Weighted cluster bounds for the site-dependent Hubbard model on the triangular necklace at n = 1

Spin-½ electrons move on an infinite one-dimensional lattice with sites A, B and C in each cell. Each cell's bonds, with the far end's cell offset in brackets, are of three types:
  α (in triangles): A–B, A–C, with t = 1
  β (in triangles): B–C, with t = 1
  γ (backbone): A–A(1), with t = 0.5
Coordination numbers are 4 for A, and 2 for B and C.

  H = −Σ_bonds t T_ij + Σ_sites U d_i,

with T_ij = Σ_σ (c†_iσ c_jσ + h.c.), n_i = n_i↑ + n_i↓ and d_i = n_i↑ n_i↓. Here U = 4 on A; U = 0 on B and C. There is n = 1 electron per site, and e is the ground-state energy per site. How well do clusters of 2 to 8 sites, and stars, bound e from below?

Bounds are rounded outwards (lower ones down, upper ones up), and levels are rounded down unless marked “about”. Unless stated otherwise, gaps and percentages come from the printed numbers.

Single bonds. Sharing each site's terms equally among its bonds writes H − μ Σ n_i, with μ = −0.5, as a sum of two-site operators h.
  α, 2 per cell (1 = A, 2 = B): h = −T_12 + d_1 + 0.125 n_1 + 0.25 n_2. With N = 0 to 4 electrons the lowest levels are 0, 0.1875 − 0.0625√257 ≥ −0.8145, −1.4177, 1.0625 − 0.0625√305 ≥ −0.0291 and 1.75.
  β, 1 per cell (1 = B, 2 = C): h = −T_12 + 0.25(n_1 + n_2). The levels are 0, −0.75, −1.5, −0.25 and 1.
  γ, 1 per cell (1 = A, 2 = A): h = −0.5 T_12 + (d_1 + d_2) + 0.125(n_1 + n_2). The levels are 0, −0.375, 0.75 − 0.5√5 ≥ −0.3681, 0.875 and 2.5.
A cell has ⟨Σ n_i⟩ = 3, so e ≥ [2 × (−1.4177) − 1.5 − 0.375 − 0.5 × 3]/3 ≥ −2.0702.

Stars. Give each site its own terms, with μ = 0.2, and half of each of its bonds. Its neighbours then enter through a single orbital 2, with hopping ½√(Σt²).
  A: Σt² = 2 × 1² + 2 × 0.5², so h = −√0.625 T_12 + 4 d_1 − 0.2 n_1, with lowest levels 0, −0.1 − 0.05√254 ≥ −0.8969, −1.3665, 1.7 − 0.55√14 ≥ −0.3580 and 3.6 for N = 0 to 4.
  B and C: Σt² = 2 × 1², so h = −√0.5 T_12 − 0.2 n_1, with lowest levels 0, −0.1 − 0.1√51 ≥ −0.8142, −0.2 − 0.2√51 ≥ −1.6283, −0.3 − 0.1√51 ≥ −1.0142 and −0.4 for N = 0 to 4.
So e ≥ [−1.3665 + 2 × (−1.6283) + 0.2 × 3]/3 ≥ −1.3411.

Upper bounds come from trial states. Uncorrelated sites, filled at random so as to minimize just the on-site terms, have energy 0. A Hartree–Fock state (local spins up to 0.14, a net spin of 0.05 per site) gives e ≤ −0.9266. Matrix-product states of bond dimension 16, 40 and 100 give e ≤ −0.9525, −0.9548 and −0.9564. A gap is the distance from a lower bound to −0.9564, relative to the energy 0.9564 gained over the uncorrelated sites.

Anderson's clusters. Averaging a ground state over the lattice's symmetries keeps its energy and gives equivalent terms equal means. The equivalent sites are B ~ C. So if a cluster operator h has the same total coefficient, for each type of term, as one cell of H − μ Σ n_i, then 3e − 3μ = ⟨h⟩, which is at least the lowest level λ of h over all sectors of particle number and Sᶻ. Each bound has its own best μ, and a cluster's means refer to a mixture of the lowest states of h with the right density. Several clusters (I, II, …) may share h, and then their λ add. In equal sharing, each of them counts once for every symmetric copy that it has per cell. The table gives the lower bound on e when each total is shared equally, and when the shares are optimized. Sites are named by position, so B1 is site B of cell 1.
row | sites | shape | bonds | largest sector | equal weights | optimized | gap | seconds
(a) | A0 B0 C0; A0 B0 A1 | triangle; path | 2α 1β; 1α 1γ | 9 | −1.6196 | −1.1019 | 15% | 0.1
(b) | A0 B0 C0 A1 | triangle, one dangling site | 2α 1β 1γ | 36 | −1.0896 | −1.0216 | 6.8% | 0.1
(c) | A0 B0 C0 A1 B1 | triangle, two dangling sites | 3α 1β 1γ | 100 | −1.2597 | −1.0213 | 6.8% | 0.2
(d) | A0 A1 B1 C1 A2 | triangle, two dangling sites | 2α 1β 2γ | 100 | −1.1090 | −1.0058 | 5.2% | 0.1
(e) | A0 B0 C0 A1 B1 C1 | two triangles | 4α 2β 1γ | 400 | −0.9920 | −0.9920 | 3.7% | 0.1
(f) | A0 B0 C0 A1 B1 C1 A2 | two triangles, one dangling site | 4α 2β 2γ | 1225 | −1.0310 | −0.9798 | 2.4% | 2
(g) | A0 B0 C0 A1 B1 C1 A2 B2 | two triangles, two dangling sites | 5α 2β 2γ | 4900 | −1.1242 | −0.9797 | 2.4% | 7
(h) | A0 A1 B1 C1 A2 B2 C2 A3 | two triangles, two dangling sites | 4α 2β 3γ | 4900 | −1.0646 | −0.9765 | 2.1% | 5
With equal weights (c), (d), (f), (g) and (h) each lose to some smaller cluster. Optimized, (f) with 7 sites beats every equal-weight row.

Number the sites as listed, from 1. Row (a) has bonds α 12 13, β 23 in I and α 12, γ 13 in II. Its optimized weights, at μ = 1.03, round to
  h on I = −1.85(T_12 + T_13)/2 − T_23 + 2.51 d_1 − 1.37 n_1 − 2(n_2 + n_3)/2.
  h on II = −0.15 T_12 − 0.5 T_13 + 0.94 d_1 + 0.55 d_3 + 0.17 n_1 + 0.17 n_3 − 0.06 n_2.
With 0, 1, 2, … electrons the lowest levels are about 0.00, −3.03, −5.840, −5.844, −5.844, −5.844, −4.23 on I; 0.00, −0.37, −0.553, −0.557, −0.50, 0.59, 2.05 on II. The proved minima give e ≥ [−5.8436 − 0.5566 + 1.03 × 3]/3 = −1.1034. A separate certificate, not shown, has less rounded coefficients, and its own minima over all particle numbers give −1.1019.

Row (b) has bonds α 12 13, β 23, γ 14. Its optimized weights, at μ = 1, round to
  h = −2(T_12 + T_13)/2 − T_23 − 0.5 T_14 + 3.8 d_1 + 0.2 d_4 − 1.12 n_1 + 0.12 n_4 − 2(n_2 + n_3)/2.
The levels are about 0.00, −3.07, −5.88, −6.065, −6.065, −6.065, −6.065, −5.16, −2.00. The proved minimum gives e ≥ [−6.0647 + 1 × 3]/3 ≥ −1.0216.

Row (d) has bonds α 23 24, β 34, γ 12 25. Its optimized weights, at μ = 1, round to
  h = −2(T_23 + T_24)/2 − T_34 − 0.5(T_12 + T_25)/2 + 0.45(d_1 + d_5)/2 + 3.55 d_2 + 0.17(n_1 + n_5)/2 − 1.17 n_2 − 2(n_3 + n_4)/2.
The levels are about 0.00, −3.07, −5.89, −6.007, −6.017, −6.017, −6.017, −5.84, −5.56, −4.84, −2.00. The proved minimum gives e ≥ [−6.0172 + 1 × 3]/3 ≥ −1.0058.

Row (h) has bonds α 23 24 56 57, β 34 67, γ 12 25 58. In its certificate, at μ = 1, h is the sum over rows of the coefficient times the average of the operators.
operators | equal share | mean at equal shares (uncertified) | optimized coefficient, rounded
T_ij on γ bonds, total −0.5:
  T_12, T_58 | 2/3 | 0.46 | −0.13
  T_25 | 1/3 | 0.16 | −0.37
d_i on A, total 4:
  d_1, d_8 | 1/2 | 0.001 | 0.1
  d_2, d_5 | 1/2 | 0.04 | 3.9
n_i on A, total −1:
  n_1, n_8 | 1/2 | 0.94 | −0.02
  n_2, n_5 | 1/2 | 0.49 | −0.98
The terms that leave no choice add −2(T_23 + T_24 + T_56 + T_57)/4 − (T_34 + T_67)/2 − 2(n_3 + n_4 + n_6 + n_7)/4.
The levels are about 0.00, −1.64, −3.18, −4.51, −5.83, −5.896, −5.929, −5.930, −5.930, −5.930, −5.930, −5.930, −5.903, −5.81, −5.55, −4.00, −2.00. The proved minimum gives e ≥ [−5.9299 + 1 × 3]/3 ≥ −0.9767. A separate certificate with less rounded coefficients gives −0.9765. Equal weights let ⟨n_1⟩ exceed ⟨n_2⟩ by 0.45, and the optimum brings both to about 0.67.

Reweighting (h) gains 0.0881, or 81% of its gap at equal weights. By the unrounded bounds of separate runs, reweighting only n_i gives 47% of that gain, only d_i gives 15% and only T_ij gives 9%. Reweighting all but n_i gives 26%, all but d_i gives 59% and all but T_ij gives 86%.

The gap 0.0201 of (h) splits among the terms of H by the difference of their uncertified means:
term | coefficient per site | mean in the bound | in the best trial state | part of the gap
T_ij on α bonds | −2/3 | 0.8687 | 0.8918 | −0.015
T_ij on β bonds | −1/3 | 1.0431 | 1.0037 | 0.013
T_ij on γ bonds | −1/6 | 0.6917 | 0.5360 | 0.026
d_i on A | 4/3 | 0.0492 | 0.0465 | −0.004

Result: −0.9765 ≤ e ≤ −0.9564, a gap of 2.1%. The lower bound comes from the separate certificate for row (h). The best mean-field energy found, −0.9266, is too high by 0.0298 to 0.0499.